An exciton moving across a magnetic field

An electron and a hole with mass ratio m_h/m_e = 1.5 have pseudomomentum K = 0.8 across a field B = 0.2, which puts their guiding centres K/B = 4 apart. In units with reduced mass and Coulomb coupling 1, their relative motion has H = ½(p + A)² + 0.0048(x − 4)² + 0.0048y² − 1/r, with A = (−0.02y, 0.02x, 0). Enclose E, the lowest level with even parity under z → −z, in the 3D continuum.

Bounds, including intermediate ones, are rounded outwards (lower ones down, upper ones up), and each ε up to which W ≥ 0 is proved is rounded down. Gaps and percentages come from the printed numbers.

Expanded, H = H₀ − 1/r with H₀ = ½p² + 0.005ρ² − 0.0384x + 0.02L_z + 0.0768, where ρ² = x² + y². Its normal modes have Ω⁴ − 0.0208Ω² + 9.216e-5 = 0, or Ω = 0.08 and 0.12, and motion along z is free. So its spectrum in the sector starts at E₀ = 0.1.

By the diamagnetic inequality, 0.495(p + A)² − 1/r ≥ −0.5/0.99. The rest of H is at least 0.0097, so E ≥ −0.4954. Giving 0.44p² to the attraction puts its level n = 1 at −0.5/0.88. Then H₀ − 0.44p² has Ω⁴ − 0.0032Ω² + 6.400e-7 = 0, or Ω = 0.01464 and 0.05464; and a classical minimum of −0.03379, so it's at least 0.0008. Together, E ≥ −0.5674. From above, the trial function e^(−λr) with nℓ, m = 1s, 0 has ⟨H⟩ = 0.5λ² − λ + 0.0768 + 0.01/λ², and λ = 1 gives E ≤ −0.4132.

To prove E ≥ ε, show that H − ε has no negative eigenvalue. For a share t of the kinetic energy, write H − ε = [t(p² + λ²)/2 − 1/r] + W. The bracket is diagonal in the Sturmians, which are Coulomb functions with the common exponent λ and ⟨1/r⟩ = 1. Its entries are tλn − 1, with n = radial nodes + ℓ + 1, so only the first few are negative. If W ≥ 0, then W ≥ WP(PWP)⁻¹PW for any projector P (Aronszajn), and with P on a few Sturmians that leaves a finite matrix. For one function φ, with w = ⟨s, Wφ⟩ on each Sturmian s, the determinant changes sign, so that one negative eigenvalue is lifted, if ⟨φ, Wφ⟩ + Σw²/(tλn − 1) < 0. Sturmians left out of a table have w = 0.

Take t = 0.85, λ = 1 and ε = −0.4188. Then H₀ − 0.425p² has Ω⁴ − 0.0038Ω² + 1.210e-6 = 0, or Ω = 0.0187298 and 0.0587298; and a classical minimum of −0.0237382, so it's at least 0.014991. That is at least ε + tλ²/2 = 0.0062, so W ≥ 0. For the single Sturmian φ with nℓ, m = 1s, 0, which L_z annihilates,
  Wφ = [0.15/r − 0.0044 + 0.005ρ² − 0.0384x]φ.
The table has each operator's element between s and φ at λ = 1. By scaling, w is their sum with the weights −0.0044, 0.005 and −0.0384, plus 0.15 for s = φ.
s (nℓ, m) | overlap | ρ² | x | w | tλn − 1 | w²/(tλn − 1)
1s, 0 | 1 | 2 | 0 | 0.1556 | −0.15 | −0.1614
2s, 0 | −√2/2 | −3√2 | 0 | −0.01810 | 0.7 | 4.7e-4
2p, 1 | 0 | 0 | −1 | 0.03840 | 0.7 | 0.002107
2p, −1 | 0 | 0 | 1 | −0.03840 | 0.7 | 0.002107
3s, 0 | 0 | 2√3 | 0 | 0.01732 | 1.55 | 1.9e-4
3p, 1 | 0 | 0 | 1/2 | −0.01920 | 1.55 | 2.4e-4
3p, −1 | 0 | 0 | −1/2 | 0.01920 | 1.55 | 2.4e-4
3d, 0 | 0 | −√6 | 0 | −0.01225 | 1.55 | 9.7e-5
4s, 0 | 0 | −1 | 0 | −0.005000 | 2.4 | 1.0e-5
4d, 0 | 0 | 1 | 0 | 0.005000 | 2.4 | 1.0e-5
The last column and ⟨φ, Wφ⟩ = 0.1556 add up to −3.3e-4 < 0. That lifts the bracket's only negative entry, so E ≥ −0.4188.

A mixture φ = Σ c·s does better, at t = 0.85, λ = 1 and ε = −0.418. Then H₀ − 0.425p² has Ω⁴ − 0.0038Ω² + 1.210e-6 = 0, or Ω = 0.0187298 and 0.0587298; and a classical minimum of −0.0237382, so it's at least 0.014991. That covers ε + tλ²/2 = 0.007. With ⟨X⟩ for ⟨s, Xφ⟩ at λ = 1,
  w = ⟨s, Wφ⟩ = 0.15·n·c − 0.0052⟨1⟩ + 0.005⟨ρ²⟩ − 0.0384⟨x⟩ + 0.02⟨L_z⟩.
s (nℓ, m) | c | ⟨1⟩ | ⟨ρ²⟩ | ⟨x⟩ | ⟨L_z⟩ | w | tλn − 1 | w²/(tλn − 1)
1s, 0 | 15 | 15.00 | 30.00 | 2.000 | 0 | 2.245 | −0.15 | −33.60
2s, 0 | 0 | −10.61 | −63.64 | −4.243 | 0 | −0.1001 | 0.7 | 0.014
2p, 1 | −1 | −2.000 | −12.00 | −15.00 | −2.000 | 0.1864 | 0.7 | 0.050
2p, −1 | 1 | 2.000 | 12.00 | 15.00 | −2.000 | −0.2664 | 0.7 | 0.10
3s, 0 | 0 | 0 | 51.96 | 3.464 | 0 | 0.1268 | 1.55 | 0.010
3p, 1 | 0 | 1.000 | 18.00 | 7.500 | 1.000 | −0.1832 | 1.55 | 0.022
3p, −1 | 0 | −1.000 | −18.00 | −7.500 | 1.000 | 0.2232 | 1.55 | 0.032
3d, 2 | 0 | 0 | 0 | 3.000 | 0 | −0.1152 | 1.55 | 0.0086
3d, 0 | 0 | 0 | −36.74 | −2.449 | 0 | −0.08966 | 1.55 | 0.0052
3d, −2 | 0 | 0 | 0 | 3.000 | 0 | −0.1152 | 1.55 | 0.0086
4s, 0 | 0 | 0 | −15.00 | −1.000 | 0 | −0.03660 | 2.4 | 5.6e-4
4p, 1 | 0 | 0 | −11.384 | 0 | 0 | −0.05692 | 2.4 | 0.0013
4p, −1 | 0 | 0 | 11.384 | 0 | 0 | 0.05692 | 2.4 | 0.0013
4d, 2 | 0 | 0 | 0 | −1.225 | 0 | 0.04704 | 2.4 | 9.2e-4
4d, 0 | 0 | 0 | 15.00 | 1.000 | 0 | 0.03660 | 2.4 | 5.6e-4
4d, −2 | 0 | 0 | 0 | −1.225 | 0 | 0.04704 | 2.4 | 9.2e-4
4f, 1 | 0 | 0 | 6.197 | 0 | 0 | 0.03099 | 2.4 | 4.0e-4
4f, −1 | 0 | 0 | −6.197 | 0 | 0 | −0.03099 | 2.4 | 4.0e-4
5p, 1 | 0 | 0 | 2.683 | 0 | 0 | 0.01342 | 3.25 | 5.5e-5
5p, −1 | 0 | 0 | −2.683 | 0 | 0 | −0.01342 | 3.25 | 5.5e-5
5f, 1 | 0 | 0 | −2.191 | 0 | 0 | −0.01096 | 3.25 | 3.7e-5
5f, −1 | 0 | 0 | 2.191 | 0 | 0 | 0.01096 | 3.25 | 3.7e-5
Here Σ cw = 33.22 and the last column sums to −33.34. Their total is negative, so E ≥ −0.418.

Now P takes all Sturmians with n ≤ N. The upper bound is Rayleigh–Ritz's in the same shells, with its own λ, and both are checked in interval arithmetic.
N | functions | λ | t | lower | upper | gap/binding | seconds, given λ
1 | 1 | 1 | 0.85 | −0.4185 | −0.4132 | 0.010 | 0.01
2 | 4 | 0.9 | 0.92 | −0.416495 | −0.41632 | 3.4e-4 | 0.01
3 | 10 | 1 | 0.85 | −0.416459 | −0.416426 | 6.4e-5 | 0.01
5 | 35 | 1.2 | 0.65 | −0.41644782 | −0.41644755 | 5.2e-7 | 0.02
The binding energy obeys 0.51644755 ≤ E₀ − E ≤ 0.51644782, and relative gaps use its lower end. The earlier lower bounds fall short of the best upper one by 15% (diamagnetic inequality), 29% (shared kinetic energy), 0.46% (one-function projection) and 0.30% (mixture).

Perturbation theory from −1/2 adds 0.0868 at first order, and −3.583e-4 (ℓ = 0), −0.003318 (ℓ = 1) and −8.333e-5 (ℓ = 2) at second order. Its total, −0.416960, is below the best lower bound by 0.099% of the binding energy.

At N = 3 and λ = 1, a small t leaves more Sturmians with tλn < 1, and a large t makes W ≥ 0 fail sooner:
t | 1/(tλ) | W ≥ 0 is proved up to ε = | lower
0.09 | 11.1 | 0.0500 | none found
0.2 | 5.00 | −0.0114 | none found
0.5 | 2.00 | −0.1827 | −0.416507
0.85 | 1.18 | −0.4101 | −0.416459
0.9 | 1.11 | −0.4645 | −0.4645

The best Ritz function's moments (uncertified), with the first trial's in brackets, are ⟨1/r⟩ ≈ 1.01 (1.00), ⟨x²⟩ ≈ 0.999 (1.00), ⟨y²⟩ ≈ 0.946 (1.00), ⟨z²⟩ ≈ 0.988 (1.00), ⟨x⟩ ≈ 0.153 (0) and ⟨L_z⟩ ≈ −5.88e-4 (0). The weights of ℓ = 0, 1 and 2 are 0.9936, 0.0063 and 9.0e-5.

Varying K/B, which leaves E₀ the same:
K/B | binding at least | at most
0.4 | 0.58963 | 0.58965
2.4 | 0.56373 | 0.56376
4 | 0.51644 | 0.51645
5.2 | 0.46551 | 0.46552

The sector's lowest level of H + gx is concave in g, and its slope is the mean ⟨x⟩. So the chords between lower bounds at ±g and E ≤ −0.41644755 enclose that mean.
g | lower at g | lower at −g | mean ≥ | ≤
0.01 | −0.41513417 | −0.41819625 | 0.131 | 0.175
0.001 | −0.41629742 | −0.41660256 | 0.1501 | 0.1551
0.0001 | −0.41643258 | −0.41646309 | 0.1497 | 0.1554
The exciton's velocity is dE/dK = 0.048·(4 − ⟨x⟩), so 0.18455 ≤ dE/dK ≤ 0.18480, against 0.192 without the field.